Choosing moments to bound the energy of an acyclic C₁₀H₁₂ non-Kekulé diradical in the Pariser–Parr–Pople model

The molecule is C₁₀H₁₂, with the SMILES [CH2]C([CH2])=CC(=C)C=CC=C. Its 10 carbons, numbered in that order, have one π orbital each, and the nine bonds are 1–2–3, 4–5–6, 7–8–9–10, 2–4 and 5–7. The Hamiltonian is H = −t Σ hᵢⱼ + U Σ nᵢ↑nᵢ↓ + Σ Vᵢⱼ(nᵢ − 1)(nⱼ − 1), where hᵢⱼ = Σσ (c†ᵢσ cⱼσ + h.c.) hops along a bond. Here t = 2.4 eV and U = 8 eV. The geometry is idealized as flat, with bonds of 1.4 Å and 120° angles; 1–2–4–5, 2–4–5–7, 4–5–7–8, 5–7–8–9 and 7–8–9–10 are trans. The last sum has each pair of atoms once. At r Å apart, Vᵢⱼ is the screened form U/(2√(1 + 0.6117r²)) rounded to 0.01 eV, which at the shortest distances gives 2.70 eV at 1.40 Å, 1.87 eV at 2.42 Å and 1.66 eV at 2.80 Å.

E₀ is the lowest energy of this finite lattice model with 10 π electrons. Which of 11 families of constraints raise a lower bound on it most cheaply?

Bounds are rounded outwards (lower ones down, upper ones up). Unless stated otherwise, gaps and percentages come from the printed numbers.

The Hückel levels are ±4.9675, ±4.0054, ±3.1122, ±1.1981 and 0 (twice) eV, so 10 free electrons leave an open shell, with two in the two orbitals at 0 eV, at a total of −26.57 eV. With the interaction, the best determinant found, with Sᶻ = 1, gives E₀ ≤ −15.271 eV, and a Lanczos vector of spin 1 over 63,504 determinants gives E₀ ≤ −16.749 eV. Their difference, 1.478 eV, serves as the correlation energy.

A ground state makes the matrix ⟨A†B⟩ positive semidefinite for A, B in any list of operators, and has ⟨A†(Σnᵢ − 10)⟩ = 0, so the least ⟨H⟩ under these conditions is a lower bound. The first list has 1, cᵢσ, nᵢ, nᵢ↑nᵢ↓, cᵢ↑cᵢ↓, the spins Sᵢ and their adjoints. Averaging over spin rotations and particle–hole conjugation leaves 214 unknown moments, and the bound is −26.567 eV, which up to rounding is no better than dropping the interaction. No state has the optimal moments found. They make atom 9 empty, single and double with probabilities p₀ = 0.000, p₁ = 1.000 and p₂ = 0.000, for which Cauchy–Schwarz limits √(⟨h₈₉⟩² + ⟨h₉,₁₀⟩²) to √(8p₁)(√p₀ + √p₂) = 0.00, yet they have √(0.948² + 1.756²) = 2.00.

At atom 2 the equations of motion are
  [c₂↑, H] = −2.4c₁↑ − 2.4c₃↑ − 2.4c₄↑ + 8n₂↓c₂↑ + φc₂↑,
  [n₂↓c₂↑, H] = 8n₂↓c₂↑ + φn₂↓c₂↑ − 2.4(n₂↓c₁↑ − S⁻₂c₁↓ + c†₁↓c₂↑c₂↓) − 2.4(n₂↓c₃↑ − S⁻₂c₃↓ + c†₃↓c₂↑c₂↓) − 2.4(n₂↓c₄↑ − S⁻₂c₄↓ + c†₄↓c₂↑c₂↓),
where φ = 2.7(n₁ − 1) + 2.7(n₃ − 1) + 2.7(n₄ − 1) + 1.87(n₅ − 1) + … is the potential of the other atoms.
They suggest some of these 11 candidates, each taken together with adjoints, spin-rotated images and i ↔ j:
- Hubbard operators: nᵢ↓cᵢ↑ on the 10 atoms
- bond hops: c†ᵢσ cⱼσ′ on the 9 bonds
- spin-dressed electrons: Sᶻᵢcⱼ↑ + S⁻ᵢcⱼ↓ on the 9 bonds
- charge-dressed electrons: nᵢcⱼ↑ on the 9 bonds
- pair-dressed holes: c†ⱼ↓cᵢ↑cᵢ↓ on the 9 bonds
- spin-3/2 operators: S⁺ᵢcⱼ↓ on the 9 bonds
- spin-dressed Hubbard operators: Sᶻᵢ(nⱼ↓ − ½)cⱼ↑ + S⁻ᵢ(nⱼ↑ − ½)cⱼ↓ on the 9 bonds
- distant charge dressings: nᵢcₖ↑ on the 10 pairs i, k two bonds apart
- distant pair dressings: c†ₖ↓cᵢ↑cᵢ↓ on the 10 pairs i, k two bonds apart
- three-site operators: the spin-½ parts of c†cc, one factor per atom, on the 10 connected triples
- two-site density matrices: ρ ⪰ 0 on the 9 bonds

Each round tries every candidate left. The table gives the share of the remaining gap that it closes, and in brackets the moments that it adds. Of those that close at least 2% and a third of the round's largest share, the best per added moment is kept. A row ends when its family is kept. We stop after six rounds. Figures for sets whose bounds aren't printed use unrounded values.

candidate | round 1 | round 2 | round 3 | round 4 | round 5 | round 6
Hubbard operators | 78% (66) | 67% (57)
bond hops | 85% (206) | 78% (206) | 42% (206) | 53% (196)
spin-dressed electrons | 0% (143) | 49% (134) | 48% (206)
charge-dressed electrons | 56% (143) | 33% (134) | 31% (206) | 31% (310) | 13% (300) | 15% (404)
pair-dressed holes | 47% (124) | 23% (124) | 9% (196) | 8% (320) | 15% (300)
spin-3/2 operators | 0% (91) | 10% (82) | 0.2% (82) | 12% (52) | 5% (52) | 4% (52)
spin-dressed Hubbard operators | 0% (163) | 16% (154) | 20% (206) | 23% (300) | 15% (300) | 14% (404)
distant charge dressings | 0% (158) | 3% (158) | 18% (230) | 11% (374) | 6% (374) | 11% (482)
distant pair dressings | 0% (172) | 4% (172) | 9% (244) | 3% (388) | 4% (388) | 10% (472)
three-site operators | 0% (778) | 15% (778) | 14% (1002) | 28% (1388) | 43% (1284) | 46% (1592)
two-site density matrices | 35% (9)

round | added | moments | largest block | seconds for the kept set | E₀ ≥ | gap/correlation energy
1 | two-site density matrices | 223 | 11 | 0.2 | −23.114 | 431%
2 | Hubbard operators | 280 | 20 | 0.2 | −18.870 | 144%
3 | spin-dressed electrons | 486 | 38 | 0.3 | −17.851 | 75%
4 | bond hops | 682 | 38 | 0.7 | −17.271 | 35%
5 | pair-dressed holes | 982 | 56 | 1.1 | −17.193 | 30%
6 | three-site operators | 2574 | 116 | 14 | −16.990 | 16%

The spin-dressed electrons work together with the two-site density matrices: they raise the bound by under 0.001 eV in round 1, but by 3.087 eV in round 2. Once the Hubbard operators are in, the gain from bond hops falls from 4.936 eV to 0.889 eV. Leaving one family out of the final set multiplies its gap by 1.01 (two-site density matrices), 1.54 (Hubbard operators), 2.4 (spin-dressed electrons), 3.1 (bond hops), 1.24 (pair-dressed holes) and 1.84 (three-site operators).

Here are some uncertified moments of the optima found, beside the trial state's. Some spin correlations are left out.

moment | round 1 | round 2 | round 6 | trial state
⟨n₁↑n₁↓⟩ | 0.048 | 0.064 | 0.085 | 0.087
⟨n₂↑n₂↓⟩ | 0.059 | 0.173 | 0.176 | 0.180
⟨n₃↑n₃↓⟩ | 0.049 | 0.065 | 0.086 | 0.088
⟨n₄↑n₄↓⟩ | 0.047 | 0.105 | 0.129 | 0.131
⟨n₅↑n₅↓⟩ | 0.048 | 0.172 | 0.174 | 0.178
⟨h₁₂⟩ | 1.171 | 1.146 | 1.092 | 1.105
⟨h₂₃⟩ | 1.184 | 1.153 | 1.098 | 1.111
⟨h₂₄⟩ | 1.050 | 0.953 | 0.952 | 0.916
⟨h₄₅⟩ | 1.134 | 1.055 | 1.038 | 1.001
⟨h₅₆⟩ | 1.127 | 1.242 | 1.218 | 1.282
⟨S₁·S₂⟩ | – | – | −0.248 | −0.251
⟨S₂·S₃⟩ | – | – | −0.249 | −0.252
⟨S₂·S₄⟩ | – | – | −0.183 | −0.166
⟨S₄·S₅⟩ | – | – | −0.213 | −0.195

The mean occupations per one-electron orbital, each rounded on its own, are:

level | round 1 | round 2 | round 6 | trial state
−4.9675 | 1.996 | 1.971 | 1.941 | 1.941
−4.0054 | 1.994 | 1.954 | 1.923 | 1.923
−3.1122 | 1.963 | 1.927 | 1.899 | 1.889
−1.1981 | 1.958 | 1.708 | 1.779 | 1.780
0.0000 | 1.000 | 1.000 | 1.000 | 1.000
1.1981 | 0.042 | 0.292 | 0.221 | 0.220
3.1122 | 0.037 | 0.074 | 0.101 | 0.110
4.0054 | 0.006 | 0.046 | 0.077 | 0.077
4.9675 | 0.004 | 0.029 | 0.059 | 0.059

With the multipliers checked in interval arithmetic, the families kept give −16.990 ≤ E₀ ≤ −16.749 eV. For the plain Hubbard model on the same graph, in units of t, here is the bracket with the first list and Hubbard operators, and the share of it that one more family closes.

model | Hubbard, U = 1t | Hubbard, U = 2t | Hubbard, U = 4t
E₀ ≤ | −9.024 | −7.366 | −5.071
E₀ ≥ | −9.303 | −7.936 | −5.999
bond hops | 2% | 12% | 17%
spin-dressed electrons | 67% | 64% | 59%
charge-dressed electrons | 14% | 17% | 21%
pair-dressed holes | 11% | 10% | 8%
spin-3/2 operators | 0% | 0% | 0%
spin-dressed Hubbard operators | 14% | 20% | 30%
distant charge dressings | 17% | 11% | 5%
distant pair dressings | 12% | 6% | 2%
three-site operators | 11% | 14% | 14%
two-site density matrices | 0% | 0% | 0%